Branching on symmetry in a 2-RDM bound: 9 electrons in 7 orbitals of ON···H···H with H1 1.29 Å from N and 1.01 Å from H4

The reacting complex ON···H···H, with H1 1.29 Å from N and 1.01 Å from H4, in a straight line. It lies in the xy plane. Bond lengths in Å: N–O 1.20. We keep 9 electrons in 7 atom-centred combinations of ROHF/6-31G* orbitals of the doublet, and freeze the other 8. They are 1 = sp(N), 2 = p(N), 3 = p(O), 4 = pz(N), 5 = pz(O), 6 = s(H1), 7 = s(H4).

H = Σ h_pq E_pq + ½ Σ (pq|rs)(E_pq E_rs − δ_qr E_ps), where E_pq = a_p†a_q + b_p†b_q, and a and b annihilate up and down electrons. Our bounds are for this finite model, defined by these rounded integrals, with h_pq = h_qp, (pq|rs) = (qp|rs) = (rs|pq) and all others zero. Repulsion integrals under 3 were replaced by their mean field. All energies are in millihartree.
h11 = −4402, h22 = −4270, h33 = −3970, h44 = −4196, h55 = −3972, h66 = −3135, h77 = −2267, h12 = −162, h13 = 28, h16 = −201, h17 = 13, h23 = −157, h26 = −184, h27 = 18, h36 = 13, h37 = −3, h45 = −106, h67 = −213
(11|11) = 807, (11|22) = 705, (11|33) = 330, (11|44) = 690, (11|55) = 333, (11|66) = 396, (11|77) = 226, (22|22) = 785, (22|33) = 389, (22|44) = 685, (22|55) = 384, (22|66) = 414, (22|77) = 228, (33|33) = 814, (33|44) = 382, (33|55) = 733, (33|66) = 253, (33|77) = 174, (44|44) = 745, (44|55) = 394, (44|66) = 368, (44|77) = 216, (55|55) = 816, (55|66) = 249, (55|77) = 171, (66|66) = 833, (66|77) = 432, (77|77) = 715
(12|12) = 117, (14|14) = 118, (16|16) = 5, (23|23) = 5, (24|24) = 40, (26|26) = 12, (35|35) = 41, (45|45) = 6, (46|46) = 3, (67|67) = 11
(11|12) = 15, (11|13) = −3, (11|17) = 13, (11|23) = −14, (11|26) = −17, (11|27) = 6, (11|45) = −20, (11|67) = −12, (22|12) = 41, (22|13) = −5, (22|16) = 4, (22|17) = 9, (22|23) = −3, (22|26) = −20, (22|27) = 6, (22|45) = −10, (22|67) = −14, (33|13) = 3, (33|16) = 3, (33|23) = 3, (33|26) = −7, (33|37) = −3, (33|45) = −10, (33|67) = −3, (44|12) = 23, (44|13) = −3, (44|17) = 9, (44|26) = −21, (44|27) = 6, (44|45) = −9, (44|67) = −10, (55|16) = 3, (55|23) = 3, (55|26) = −7, (55|45) = −11, (55|67) = −3, (66|12) = 77, (66|13) = −8, (66|16) = −22, (66|23) = −3, (66|26) = 36, (66|27) = −4, (66|45) = −3, (66|67) = −16, (77|12) = 28, (77|13) = −3, (77|16) = −17, (77|17) = 4, (77|26) = 6, (77|27) = 13, (77|37) = −3, (77|67) = −12
(12|13) = −10, (12|16) = −6, (12|23) = −4, (12|26) = 16, (12|67) = −5, (14|15) = −11, (14|24) = 10, (23|45) = 4, (24|35) = 4, (26|67) = −3

We want a narrow window on the energy E of the lowest doublet. Does symmetry help more than further positivity conditions? The variational 2-RDM (two-electron reduced density matrix) lower bound, or bootstrap, is a semidefinite program. Its unknowns are the one- and two-body moments (expectation values), and it minimizes ⟨H⟩ under conditions that the true state meets. The moments that it finds, the minimizer, need not be those of any state. They can be taken real, and averaged over spin rotations and the changes of orbitals' signs that leave H unchanged. For an open shell, averaging over rotations makes the program smaller but the bound weaker. We start with the sum rules ⟨N⟩ = 9, ⟨E_pq N⟩ = 9⟨E_pq⟩ and ⟨S²⟩ = ¾, and with ⟨O†O⟩ ≥ 0 for every O that removes two electrons (the P condition), adds two (Q) or moves one (G). Our plan from the start is to branch on a symmetry. In the first step we compare that with some cheap conditions, and then we set a target for the gap. At each later step we try further conditions, going on to larger ones, up to a limit, if none gains much. We shortlist them by their results, and from that list keep the cheapest that meets the target, or else the cheapest that gains at least nine tenths as much as the best.

For orbital 1, say, α1 = a1†a1, β1 = b1†b1, α1′ = 1 − α1, n1 = E11, q1 = n1 − 1, S1 is its spin, and z1 and s1 project on zero and single occupation. A configuration lists the number of electrons in each orbital. The upper bound comes from a trial state, here the lowest doublet eigenvector, at −20768.188. Its main configurations, with their weights rounded down, are 2121111 26.8%, 2121102 8.4%, 2120211 8.3%, 2210211 5.8%, 2121120 5.0%, 2211111 4.6%. Numbers are computed in floating point unless they are called proved. Proved bounds are rounded outwards. Unproved energies and gains can be off by 1 in their last digit, as we round them so that they add up. Working uses the printed numbers, an expectation value given without working uses the unrounded moments, and a 0 may be a small number rounded.

Step 1. P, Q and G give −20788.554, which leaves a gap of 20.366. We show a few of the moments, rounded, in units of 10⁻³. We mostly pick ones that differ a lot from the trial state's, or that a test below depends on.
moment | meaning | trial state | minimizer
q4 | excess electrons in pz(N) | −207 | −83
S2·S3 | spin correlation of p(N) and p(O) | −11 | −88
S2·S6 | spin correlation of p(N) and s(H1) | −138 | −164
S2·S7 | spin correlation of p(N) and s(H4) | 80 | 64
S4·S5 | spin correlation of pz(N) and pz(O) | −479 | −379
E23 | an electron from p(O) to p(N) | 367 | 443
E62 | an electron from p(N) to s(H1) | 469 | 478
Against the trial state, the minimizer changes the terms of H that move no electrons by −29.23. Among the others, it saves most on moving an electron from p(O) to p(N) (−25.57).

To find the numbered tests, we scan thousands of simple inequalities at the minimizer, and pick a few that it breaks, favouring short ones with a large estimated gain.

(1) X = α2 + α6 + α7 − α1′ − 1 takes integer values, so X(X − 1) ≥ 0.
⟨½X(X − 1)⟩ = ⟨1 + 2 α1′ − α2 − α6 − α7 − α1′α2 − α1′α6 − α1′α7 + α2α6 + α2α7 + α6α7⟩ = 1000 + 2(56) − 584 − 468 − 554 − 42 − 48 − 49 + 192 + 343 + 89 = −9, which is impossible. The trial state gives 4. Mixing in 9/13 ≈ 69% of the trial state would repair it, so alone it can close at most that much of the gap.

Erdahl's T1 condition is ⟨O†O + OO†⟩ ≥ 0 for any sum O of products of three annihilators. The three-body terms cancel. T2 is like T1, but for products of a creator followed by two annihilators. Braces limit O to some orbitals. Three sets in braces give the orbitals for each of O's three factors. Doublet or quartet limits O to that spin. We can ask that a few orbitals have a positive reduced density matrix, with only the electron numbers and spins that the other orbitals can complete. Its higher moments are new unknowns, shared with any other condition on those orbitals.
A condition's cost is its number of Lagrange multipliers: one for an equation or inequality, and r(r + 1)/2 for each spin block with r rows, which makes 3724 for P, Q and G. Its least eigenvalue is that of its matrix at the current minimizer, in the moments' units, with a row for each distinct product of operators. Its gain is the rise in the bound when we add it and solve again. A density matrix has a row for each allowed state. Higher moments are chosen to make the least eigenvalue as large as possible, even where kept conditions share them.
To search for good orbitals for a type of condition, we estimate the gains of many choices, solve with up to three of the most promising, and list the best. Other candidates may just take the orbitals of a numbered test. In all we solve with 11 conditions, and list 5.
condition | cost | least eigenvalue | gain
(1) alone | 1 | – | 1.245
density matrix of {2,6,7} | 104 | −0.68 | 1.201
T1 on {1,2,6,7} | 220 | −9.3 | 2.205
quartet T1 | 630 | −13 | 3.434
T2 on {6,7}†{1,6,7}{2,3,6} | 731 | −7.2 | 1.428

Now consider symmetry. Every term of H changes the number of electrons in {4,5} by an even amount, so an eigenstate can be taken to have a definite parity there, which is that of the number of singly occupied orbitals.
{4,5} is even in the trial state, which requires −s4 + s5 = 0. The minimizer has ⟨−s4 + s5⟩ = −690 + 595 = −95, which shows that it mixes in the other parity.

We can add the density matrix of such a set with both parities, or branch: solve once with only its even states and once with only its odd ones, and take the lower of the two bounds.
orbitals | both parities | even | odd | gain
{4,5} | −20787.906 | −20783.822 | −20764.493 | 4.732
As planned, we branch on {4,5}, which gains more than the best of the conditions above, though we put a low cap on their cost. The density matrix with both parities already gives 0.648 of that gain. Adding all of T1 instead would gain 8.736 at a cost of 6958. The odd branch is already above the trial state, so only the even one needs more work, and its gap is 15.634. We set a target of 2. From now on, a density matrix keeps only the states that can occur in that branch.

Step 2. The unit is now 10⁻⁴.
moment | meaning | trial state | minimizer
s4 | pz(N) singly occupied | 6426 | 6393
S2·S4 | spin correlation of p(N) and pz(N) | 271 | 522
S5·S7 | spin correlation of pz(O) and s(H4) | −45 | 99
E62 | an electron from p(N) to s(H1) | 4694 | 4861
E41² | a pair from sp(N) to pz(N) | −637 | −908

The negative eigenvalues of the whole T1 matrix, over spin orbitals, add up to −2510 in those units, with most weight on products of the orbitals 245 (11%), 267 (11%), 345 (6%) and 567 (5%). Those of T2 add up to −10863, led by 6†67 (3%), 4†45 (2%), 7†67 (2%) and 4†24 (2%).

(2) Let T = S4 + S5, the spin of pz(N) and pz(O), and R = S − T. They must couple to spin ½, so T·S = ½(S² + T² − R²) is 0 if T² = 0, and otherwise has these ranges: T² = ¾, −¼ to ¾; T² = 2, −½ to 1. So T² − T·S ≥ 0.
⟨T·R⟩ = ⟨S1·S4 + S2·S4 + S3·S4 + S4·S6 + S4·S7 + S1·S5 + S2·S5 + S3·S5 + S5·S6 + S5·S7⟩ = 98 + 522 + (−42) + (−118) + (−1) + (−93) + (−380) + 95 + 102 + 99 = 282
With T·S = T² + T·R, ⟨T² − T·S⟩ = ⟨−T·R⟩ = −282, which is impossible. The trial state gives 36.

(3) This tests the spins and occupations of p(N), pz(N) and pz(O) with the T2 operators u = b4†b2a4, v = b5†b2a5 and w = α4a2, writing (u,v) for ⟨u†v + vu†⟩.
(u,u) = ⟨β2α4β4′ + β2′α4′β4⟩ = ⟨β4 + β2α4 − β2β4 − α4β4⟩ = 4053 + 2163 − 2512 − 857 = 2847
(v,v) = ⟨β2α5β5′ + β2′α5′β5⟩ = ⟨β5 + β2α5 − β2β5 − α5β5⟩ = 6125 + 4133 − 3880 − 2928 = 3450
(w,w) = ⟨α2α4 + α2′α4⟩ = ⟨α4⟩ = 4053
(u,v) = ⟨−a4†b5†b4a5⟩ = −3162
(u,w) = ⟨−a2†b4†b2a4⟩ = 348
(v,w) = 0
For O = 10u + 9v − w, (O,O) = 100(2847) + 81(3450) + 4053 + 180(−3162) − 20(348) − 18(0) = −7917, which is impossible. The trial state gives 5302. So alone it can close at most 7917/13219 ≈ 60% of the gap.

We solve with 18 conditions, and list 10.
condition | cost | least eigenvalue | gain
(3) alone | 1 | – | 0.200
(2) alone | 1 | – | 1.154
(2) for every choice of orbitals | 21 | – | 1.154
T1 on {1,2,6,7} | 220 | −52 | 1.307
doublet T2 on {4,5}†{4,5}{2,3,7} | 300 | −209 | 1.452
T2 on {4,5}†{4,5}{2,3,7} | 378 | −209 | 1.452
T2 on {2,4,5} | 423 | −130 | 0.842
T1 on {1,6}{1,2,3,7}{1,2,6,7} | 510 | −69 | 3.642
quartet T1 | 630 | −72 | 2.245
density matrix of {1,2,6,7} | 847 | −2.0 | 3.216
We keep T1 on {1,6}{1,2,3,7}{1,2,6,7}, and the gap falls to 11.992.

Step 3.
moment | meaning | trial state | minimizer
s4 | pz(N) singly occupied | 6426 | 6362
S2·S3 | spin correlation of p(N) and p(O) | −108 | −301
S2·S4 | spin correlation of p(N) and pz(N) | 271 | 539
E23 | an electron from p(O) to p(N) | 3669 | 3787
E62 | an electron from p(N) to s(H1) | 4694 | 4757

The negative eigenvalues of T1 add up to −1957, led by 245 (13%), 345 (8%), 247 (6%) and 267 (5%). Those of T2 add up to −8686, led by 4†45 (3%), 5†45 (3%), 4†24 (2%) and 2†67 (2%).

(4) This tests the spins and occupations of p(N), pz(N) and pz(O) with the T2 operators u = b4†a4a5, v = b1†a1a5 and w = b2†a2a5.
(u,u) = ⟨α4β4′α5 + α4′β4α5′⟩ = ⟨β4 − α4β4 + α4α5 − β4α5⟩ = 4055 − 874 + 195 − 3351 = 25
(v,v) = ⟨α1β1′α5 + α1′β1α5′⟩ = ⟨α1′ − α1′β1′ − α1′α5 + β1′α5⟩ = 502 − 74 − 336 + 280 = 372
(w,w) = ⟨α2β2′α5 + α2′β2α5′⟩ = ⟨β2 − α2β2 + α2α5 − β2α5⟩ = 6240 − 3008 + 3836 − 4125 = 2943
(u,v) = ⟨−a1†b4†b1a4⟩ = 60
(u,w) = ⟨−a2†b4†b2a4⟩ = 359
(v,w) = ⟨−a1†b2†b1a2⟩ = −34
For O = 8u − v − w, (O,O) = 64(25) + 372 + 2943 − 16(60) − 16(359) + 2(−34) = −1857, which is impossible. The trial state gives 1454.

A triangle inequality says that the probabilities of an occupation pattern on three spin orbitals and of its opposite have a nonnegative sum.
We solve with 30 conditions, and list 12. From a long list like this one we also drop some at random, but never the best of all.
condition | cost | least eigenvalue | gain
T2 on {1,2,4}†{5}{1,2,4} | 216 | −29 | 0.240
T1 on {2,3,4,5} | 220 | −185 | 0.800
density matrix of {2,3,4,5} | 247 | −13 | 2.022
T2 on {2,4,5} | 423 | −123 | 0.736
density matrices of {2,3,4,5} and {2,4,5,6} | 494 | −13 | 2.189
all triangle inequalities | 728 | 25 | 0.000
density matrix of {1,2,6,7} | 847 | −1.3 | 1.902
T1 on {1,2,3,6,7} | 875 | −38 | 1.040
quartet T2 on {1,2,3,4}†{1,4,5,6,7}{2,4,5,6,7} | 1830 | −44 | 0.815
T1 on {2,3,4,5,6,7} | 2695 | −205 | 1.231
T1 on {2,4,6,7}{2,5,6,7}{1,3,4,5,6,7} | 4206 | −209 | 2.278
all of T1 | 6958 | −213 | 3.445
We keep all of T1, and the gap falls to 8.547.

Step 4.
moment | meaning | trial state | minimizer
z1 | sp(N) empty | 50 | 73
S4·S7 | spin correlation of pz(N) and s(H4) | 43 | −12
S5·S7 | spin correlation of pz(O) and s(H4) | −45 | 58
E62 | an electron from p(N) to s(H1) | 4694 | 4750
E71E16 | electrons from sp(N) to s(H4) and from s(H1) to sp(N) | −402 | −454
Against the trial state, the minimizer changes the terms of H that move no electrons by −5.95. Among the others, it saves most on moving an electron from p(N) to s(H1) (−2.89), then a pair from sp(N) to pz(N) (−1.94), then an electron from p(O) to p(N) (−1.48).

The whole T1 matrix has hardly any negative part. The negative eigenvalues of T2 add up to −3571, led by 1†16 (3%), 1†17 (3%), 4†45 (3%) and 1†12 (3%).

(5) This tests the amplitude for moving an electron from s(H1) to s(H4) with the T2 operators u = b1†a1a6, v = b1†a1a7, w = b6†a1a2 and x = b4†a1a4.
(u,u) = ⟨α1β1′α6 + α1′β1α6′⟩ = ⟨α1′ − α1′β1′ − α1′α6 + β1′α6⟩ = 204
(v,v) = ⟨α1β1′α7 + α1′β1α7′⟩ = ⟨α1′ − α1′β1′ − α1′α7 + β1′α7⟩ = 218
(w,w) = ⟨α1α2β6′ + α1′α2′β6⟩ = ⟨α2 − α1′α2 + α1′β6 − α2β6⟩ = 2935
(x,x) = ⟨α1α4β4′ + α1′α4′β4⟩ = ⟨α4 − α1′α4 + α1′β4 − α4β4⟩ = 3260
(u,v) = ⟨−a7†a6α1′ + a7†a6β1′⟩ = 205
(u,w) = ⟨−a6†b6†b1a2⟩ = −293
(u,x) = ⟨−a6†b4†b1a4⟩ = −89
(v,w) = ⟨−a7†b6†b1a2⟩ = −20
(v,x) = ⟨−a7†b4†b1a4⟩ = 70
(w,x) = ⟨−a4†b6†b4a2⟩ = −6
For O = 20u − 18v + 2w + x, (O,O) = 400(204) + 324(218) + 4(2935) + 3260 − 720(205) + 80(−293) + 40(−89) − 72(−20) − 36(70) + 4(−6) = −8472, which is impossible. The trial state gives 8457. So alone it can close at most 8472/16929 ≈ 50% of the gap.

We solve with 11 conditions, and list 8.
condition | cost | least eigenvalue | gain
(5) alone | 1 | – | 0.130
(5) with any coefficients | 10 | −11 | 0.134
all triangle inequalities | 728 | 25 | 0.000
density matrices of {1,2,4,6} and {1,4,6,7} | 1406 | −0.76 | 1.737
T2 on {1,2,3,6,7}†{1,6}{1,2,6,7} | 2155 | −25 | 0.617
T1 on {1,2,3,4,5,6} | 2695 | 6.0 | 0.000
quartet T2 | 10878 | −44 | 2.328
T2 on {1,2,3,4,5,6,7}†{1,2,5,6}{2,4,5,6,7} | 28504 | −35 | 1.976
We keep quartet T2, and the gap falls to 6.219.

Step 5.
moment | meaning | trial state | minimizer
S2·S3 | spin correlation of p(N) and p(O) | −108 | −163
S4·S7 | spin correlation of pz(N) and s(H4) | 43 | −29
S5·S7 | spin correlation of pz(O) and s(H4) | −45 | 19
E23 | an electron from p(O) to p(N) | 3669 | 3711
E41² | a pair from sp(N) to pz(N) | −637 | −773

The negative eigenvalues of T2 add up to −771, led by 5†45 (5%), 4†45 (3%), 1†12 (3%) and 1†14 (2%).

We solve with 7 conditions, and list 4.
condition | cost | least eigenvalue | gain
density matrix of {1,2,6,7} | 847 | −0.47 | 0.776
T2 on {1,2,3,6} | 2380 | −12 | 0.065
doublet T2 on {1,2,3,4,5,6,7}†{4,5}{1,2,3,4,7} | 8911 | −20 | 0.257
doublet T2 on {1,2,3,4,5,6}†{1,2,4,5,6,7}{1,2,3,4,5,6,7} | 41616 | −29 | 1.738
We keep doublet T2 on {1,2,3,4,5,6}†{1,2,4,5,6,7}{1,2,3,4,5,6,7}, and the gap falls to 4.481.

We stop here, as the conditions have grown too costly.

T2′ extends T2 by letting each of its two squares add its own single annihilators, on any of the same orbitals, to O.
The bound falls short of the target. Without branching, the same additions and the density matrix of {4,5} with both parities would leave 6.861. For comparison, the even branch would leave 8.547 with all of T1 at a cost of 6958, or 0.845 with all of T2′ at a cost of 74781.

For the member of the multiplet with Sz = S, which S₊ annihilates, instead of the average over rotations, P, Q and G alone would cost 10675 and leave an energy gap of 11.421.

For the conditions that we kept, the Lagrange multipliers write H as a constant plus terms with nonnegative expectation values (a sum-of-squares certificate, too long to print). Rounding them and the trial state, checking in exact arithmetic and rounding the result outwards proves that the odd branch is at least −20764.494, and that −20772.670 ≤ E ≤ −20768.188.
Evaluating the certificate in the trial state shows where the remaining gap is, rounded so as to add up: 0.098 in P, 0.486 in Q, 1.059 in G, 0.003 in the density matrix of {4,5}, 0.631 in all of T1, 0.349 in quartet T2 and 1.855 in doublet T2 on {1,2,3,4,5,6}†{1,2,4,5,6,7}{1,2,3,4,5,6,7}. The other condition has under 0.001.